Weighted cluster bounds for the Hubbard model with exchange on the chain at n = 3/8

Spin-½ electrons move on an infinite one-dimensional lattice. The bonds are j–(j+1). Each site has two bonds.

  H = Σ_bonds [−t T_ij + J S_i·S_j] + Σ_sites U d_i,

with T_ij = Σ_σ (c†_iσ c_jσ + h.c.), n_i = n_i↑ + n_i↓, d_i = n_i↑ n_i↓ and S_i the spin at i. Here t = 1, J = 0.4 and U = 1. There are n = 3/8 electrons per site, and e is the ground-state energy per site. How well do clusters of 2 to 8 sites bound e from below?

Bounds are rounded outwards (lower ones down, upper ones up), and levels are rounded down unless marked “about”. Unless stated otherwise, gaps and percentages come from the printed numbers.

Single bonds. Sharing each site's terms equally among its bonds writes H as a sum of two-site operators h.
  1 per cell: h = −T_12 + 0.4 S_1·S_2 + 0.5(d_1 + d_2). Its covalent and even ionic singlets form [[−0.3, −2], [−2, 0.5]]. With N = 0 to 4 electrons the lowest levels are 0, −1, 0.1 − 0.4√26 ≥ −1.9397, −0.5 and 1.
A bond holds N = 3/4 on average, and the cheapest mixture has N = 0 and 1, with weights 1/4 and 3/4, so e ≥ 1/4 × (0) + 3/4 × (−1) = −0.7500.

Upper bounds come from trial states. Uncorrelated sites, filled at random so as to minimize just the on-site terms, have energy 0. A Hartree–Fock state with no appreciable local spins and about equal densities on all sites gives e ≤ −0.6909. Matrix-product states of bond dimension 16, 40 and 100 give e ≤ −0.6959, −0.6973 and −0.6976. A gap is the distance from a lower bound to −0.6976, relative to the energy 0.6976 gained over the uncorrelated sites.

Anderson's clusters. Averaging a ground state over the lattice's symmetries keeps its energy and gives equivalent terms equal means. So if a cluster operator h has the same total coefficient, for each type of term, as one cell of H − μ Σ n_i, then e − 0.375μ = ⟨h⟩, which is at least the lowest level λ of h over all sectors of particle number and Sᶻ. Each bound has its own best μ, and a cluster's means refer to a mixture of the lowest states of h with the right density. The table gives the lower bound on e when each total is shared equally, and when the shares are optimized.
row | sites | bonds | largest sector | equal weights | optimized | gap | seconds
(a) | 0 1 2 | 2 | 9 | −0.7918 | −0.7469 | 7.1% | <0.1
(b) | 0 1 2 3 | 3 | 36 | −0.8010 | −0.7433 | 6.6% | <0.1
(c) | 0 1 2 3 4 | 4 | 100 | −0.8031 | −0.7426 | 6.5% | 0.1
(d) | 0 1 2 3 4 5 | 5 | 400 | −0.7737 | −0.7266 | 4.2% | 0.3
(e) | 0 1 2 3 4 5 6 | 6 | 1225 | −0.7541 | −0.7152 | 2.5% | 1
(f) | 0 1 2 3 4 5 6 7 | 7 | 4900 | −0.7474 | −0.7106 | 1.9% | 9
With equal weights (b) and (c) each lose to some smaller cluster. Optimized, (a) with 3 sites beats every equal-weight row.

Number the sites as listed, from 1. Row (a) has bonds 12 23. Its optimized weights, at μ = −1.92, round to
  h = −(T_12 + T_23)/2 + 0.4(S_1·S_2 + S_2·S_3)/2 + 0.51(d_1 + d_3)/2 + 0.49 d_2 + 0.95(n_1 + n_3)/2 + 0.97 n_2.
With 0, 1, 2, … electrons the lowest levels are about 0.000, −0.027, −0.028, 0.52, 1.22, 2.95, 4.84. The proved minimum gives e ≥ −0.0283 − 1.92 × 0.375 = −0.7483. A separate certificate, not shown, has less rounded coefficients, and its own minimum over all particle numbers gives −0.7469.

Row (c) has bonds 12 23 34 45. Its optimized weights, at μ = −1.96, round to
  h = −0.39(T_12 + T_45)/2 − 0.61(T_23 + T_34)/2 + 0.17(S_1·S_2 + S_4·S_5)/2 + 0.23(S_2·S_3 + S_3·S_4)/2 + 0.18(d_1 + d_5)/2 + 0.5(d_2 + d_4)/2 + 0.32 d_3 + 0.39(n_1 + n_5)/2 + 0.98(n_2 + n_4)/2 + 0.59 n_3.
The levels are about 0.000, −0.008, −0.007, 0.10, 0.23, 0.58, 0.96, 1.64, 2.42, 3.64, 4.92. The proved minimum gives e ≥ −0.0082 − 1.96 × 0.375 = −0.7432. A separate certificate with less rounded coefficients gives −0.7426.

Row (d) has bonds 12 23 34 45 56. Its optimized weights, at μ = −1.55, round to
  h = −0.27(T_12 + T_56)/2 − 0.46(T_23 + T_45)/2 − 0.27 T_34 + 0.13(S_1·S_2 + S_5·S_6)/2 + 0.18(S_2·S_3 + S_4·S_5)/2 + 0.09 S_3·S_4 + 0.11(d_1 + d_6)/2 + 0.37(d_2 + d_5)/2 + 0.52(d_3 + d_4)/2 + 0.16(n_1 + n_6)/2 + 0.58(n_2 + n_5)/2 + 0.81(n_3 + n_4)/2.
The levels are about 0.00, −0.08, −0.145, −0.145, −0.138, −0.01, 0.14, 0.46, 0.80, 1.43, 2.08, 3.07, 4.10. The proved minimum gives e ≥ −0.1455 − 1.55 × 0.375 ≥ −0.7268. A separate certificate with less rounded coefficients gives −0.7266.

Row (e) has bonds 12 23 34 45 56 67. In its certificate, at μ = −1.6, h is the sum over rows of the coefficient times the average of the operators.
operators | equal share | mean at equal shares (uncertified) | optimized coefficient, rounded
T_ij, total −1:
  T_12, T_67 | 1/3 | 0.51 | −0.18
  T_23, T_56 | 1/3 | 0.86 | −0.36
  T_34, T_45 | 1/3 | 0.90 | −0.46
d_i, total 1:
  d_1, d_7 | 2/7 | 0.003 | 0.05
  d_2, d_6 | 2/7 | 0.02 | 0.26
  d_3, d_5 | 2/7 | 0.04 | 0.44
  d_4 | 1/7 | 0.04 | 0.25
S_i·S_j, total 0.4:
  S_1·S_2, S_6·S_7 | 1/3 | −0.02 | 0.11
  S_2·S_3, S_5·S_6 | 1/3 | −0.07 | 0.14
  S_3·S_4, S_4·S_5 | 1/3 | −0.09 | 0.15
n_i, total 1.6:
  n_1, n_7 | 2/7 | 0.16 | 0.13
  n_2, n_6 | 2/7 | 0.41 | 0.44
  n_3, n_5 | 2/7 | 0.49 | 0.66
  n_4 | 1/7 | 0.49 | 0.37
The levels are about 0.00, −0.06, −0.116, −0.115, −0.114, −0.05, 0.03, 0.21, 0.40, 0.75, 1.14, 1.73, 2.36, 3.26, 4.20. The proved minimum gives e ≥ −0.1157 − 1.6 × 0.375 = −0.7157. A separate certificate with less rounded coefficients gives −0.7152. Equal weights let ⟨T_34⟩ exceed ⟨T_12⟩ by 0.39, and the optimum brings both to about 0.72.

Reweighting (e) gains 0.0389, or 69% of its gap at equal weights. By the unrounded bounds of separate runs, reweighting only n_i gives 89% of that gain, only T_ij gives 59%, only d_i gives 40% and only S_i·S_j gives 26%. Reweighting all but n_i gives 71%, all but T_ij gives 92%, all but d_i gives 94% and all but S_i·S_j gives over 99%.

The gap 0.0176 of (e) splits among the terms of H by the difference of their uncertified means:
term | coefficient per site | mean in the bound | in the best trial state | part of the gap
T_ij | −1 | 0.71811 | 0.70155 | 0.0166
d_i | 1 | 0.02348 | 0.02382 | 0.0003
S_i·S_j | 0.4 | −0.05132 | −0.04983 | 0.0006
These approximate parts add up to 0.0175.

Result: −0.7106 ≤ e ≤ −0.6976, a gap of 1.9%. The lower bound comes from row (f), by a separate certificate that is not shown.